The equation of state of the Hubbard model on a chain with four-rings and three sites per cell

Spin-½ electrons move on an infinite one-dimensional lattice with sites A, B and C in each cell. Each cell's bonds, with the far end's cell offset in brackets, are of three types:
  α: A–B, A–C
  β: A–A(1)
  γ: B–C(1)
Coordination numbers are 4 for A, and 2 for B and C.

  H = −Σ_bonds t T_ij + Σ_sites U d_i,

with T_ij = Σ_σ (c†_iσ c_jσ + h.c.), n_i = n_i↑ + n_i↓ and d_i = n_i↑ n_i↓. Here t = 1 and U = 16. Let e(n) be the ground-state energy per site at n electrons per site. What do bounds on it prove about the chemical potential, the charge gap at n = 2/3 and phase separation?

Bounds are rounded outwards (lower ones down, upper ones up), the lines' intercepts down and trial values Φ up; a tiny safety margin can shift even round values. Percentages come from the printed numbers.

Lower bounds come from Anderson's argument. In a symmetry-averaged state equivalent terms have equal means, so one cell of H − μ Σ n_i has the same mean as any cluster operator h with the same total coefficient for each type of term. That mean is at least the lowest level of h over all particle numbers. The equivalent sites are B ~ C. The coefficients are optimized on the sites A0 B0 A1 C1, and then on A0 B0 A1 B1 C1 A2 C2, there with T_ij and S_i·S_j allowed on further pairs (S_i the spin at i), in 1 s a point. Sites are named by position, so B1 is site B of cell 1. Upper bounds are from matrix-product states of bond dimension up to 56. The gap between the two is given relative to the energy that the upper bound gains over uncorrelated sites, filled at random so as to minimize just the on-site terms.

At n = 2/3, with sites numbered from 1 as listed, the coefficients on four sites, at μ = 1.21, round to
  h = −2(T_12 + T_34)/2 − T_13 − T_24 + 16(d_1 + d_3)/2 + 32(d_2 + d_4)/2 − 1.21(n_1 + n_3)/2 − 2.42(n_2 + n_4)/2.
With 0, 1, 2, … electrons the lowest levels are about 0.00, −2.95, −4.958, −4.957, −4.65, 2.34, 10.62, 24.82, 40.74. The proved minimum gives e ≥ [−4.9579 + 1.21 × 2]/3 ≥ −0.846.

The table's other lower bounds, including all those on 7 sites, come from separate certificates that are not shown. Unless stated otherwise, what follows uses the better lower bound in each row. Each certificate holds at every density, as a line of slope μ below e(n).
n | lower bound, 4 sites | lower bound, 7 sites | upper bound | uncorrelated sites | gap | the better bound's line
1/6 | −0.501 | −0.468 | −0.438 | 0 | 6.8% | −0.106 − 2.172n
1/3 | −0.819 | −0.743 | −0.694 | 0 | 7.1% | −0.468 − 0.827n
1/2 | −1.042 | −0.833 | −0.800 | 0 | 4.1% | −0.757 − 0.152n
2/3 | −0.846 | −0.770 | −0.751 | 0 | 2.5% | −1.369 + 0.898n
5/6 | −0.620 | −0.565 | −0.520 | 0 | 8.7% | −1.763 + 1.437n
1 | −0.330 | −0.221 | −0.207 | 0 | 6.8% | −8.231 + 8.01n
7/6 | 2.047 | 2.102 | 2.147 | 2.667 | 8.7% | −14.889 + 14.563n
Exactly, e(0) = 0 and e(2) = 16.

Since e is convex, its slopes on either side of n lie between those of any chords to a lower and a higher density. The best chords give:
  n = 1/6: μ ≥ (−0.468 − 0)/(1/6) ≥ −2.81 and μ ≤ (−0.694 + 0.468)/(1/6) ≤ −1.35
  n = 1/3: μ ≥ (−0.743 + 0.438)/(1/6) ≥ −1.83 and μ ≤ (−0.800 + 0.743)/(1/6) ≤ −0.34
  n = 1/2: μ ≥ (−0.833 + 0.694)/(1/6) ≥ −0.84 and μ ≤ (−0.751 + 0.833)/(1/6) ≤ 0.50
  n = 2/3: μ ≥ (−0.770 + 0.800)/(1/6) ≥ 0.18 and μ ≤ (−0.520 + 0.770)/(1/6) ≤ 1.50
  n = 5/6: μ ≥ (−0.565 + 0.751)/(1/6) ≥ 1.11 and μ ≤ (−0.207 + 0.565)/(1/6) ≤ 2.15
  n = 1: μ ≥ (−0.221 + 0.520)/(1/6) ≥ 1.79 and μ ≤ (2.147 + 0.221)/(1/6) ≤ 14.21
  n = 7/6: μ ≥ (2.102 + 0.207)/(1/6) ≥ 13.85 and μ ≤ (16 − 2.102)/(5/6) ≤ 16.68
The charge gap at n = 2/3, the jump of the slope, is at most 1.50 − 0.18 = 1.32. Chords cannot show that it is positive.

If two densities coexist, e is linear between them. That rules out these pairs, and any that enclose them:
  0 and 1/3: mixed with weights 1/2 and 1/2, they have energy at least −0.372, but e(1/6) ≤ −0.438;
  1/6 and 1/2: mixed with weights 1/2 and 1/2, they have energy at least −0.651, but e(1/3) ≤ −0.694;
  1/3 and 2/3: mixed with weights 1/2 and 1/2, they have energy at least −0.757, but e(1/2) ≤ −0.800;
  1/2 and 5/6: mixed with weights 1/2 and 1/2, they have energy at least −0.699, but e(2/3) ≤ −0.751;
  2/3 and 1: mixed with weights 1/2 and 1/2, they have energy at least −0.496, but e(5/6) ≤ −0.520;
  5/6 and 7/6: mixed with weights 1/2 and 1/2, they have energy at least 0.768, but e(1) ≤ −0.207;
  1 and 2: mixed with weights 5/6 and 1/6, they have energy at least 2.482, but e(7/6) ≤ 2.147.

At a given μ the density minimizes e − μn. A line a + sn and a trial value Φ of e − μn then require a + (s − μ)n ≤ Φ.
  At μ = 1 the state with n = 2/3 reaches −1.417, so n ≥ (−1.417 + 0.757)/(−0.152 − 1) ≥ 0.57 and n ≤ (−1.417 + 1.763)/(1.437 − 1) ≤ 0.80.
  At μ = 4.5 the state with n = 1 reaches −4.707, so n ≥ (−4.707 + 1.763)/(1.437 − 4.5) ≥ 0.96 and n ≤ (−4.707 + 8.231)/(8.01 − 4.5) ≤ 1.01.
  At μ = 8 the state with n = 1 reaches −8.207, so n ≥ (−8.207 + 1.763)/(1.437 − 8) ≥ 0.98 and n ≤ (−8.207 + 14.889)/(14.563 − 8) ≤ 1.02.
  At μ = 11 the state with n = 1 reaches −11.207, so n ≥ (−11.207 + 8.231)/(8.01 − 11) ≥ 0.99 and n ≤ (−11.207 + 14.889)/(14.563 − 11) ≤ 1.04.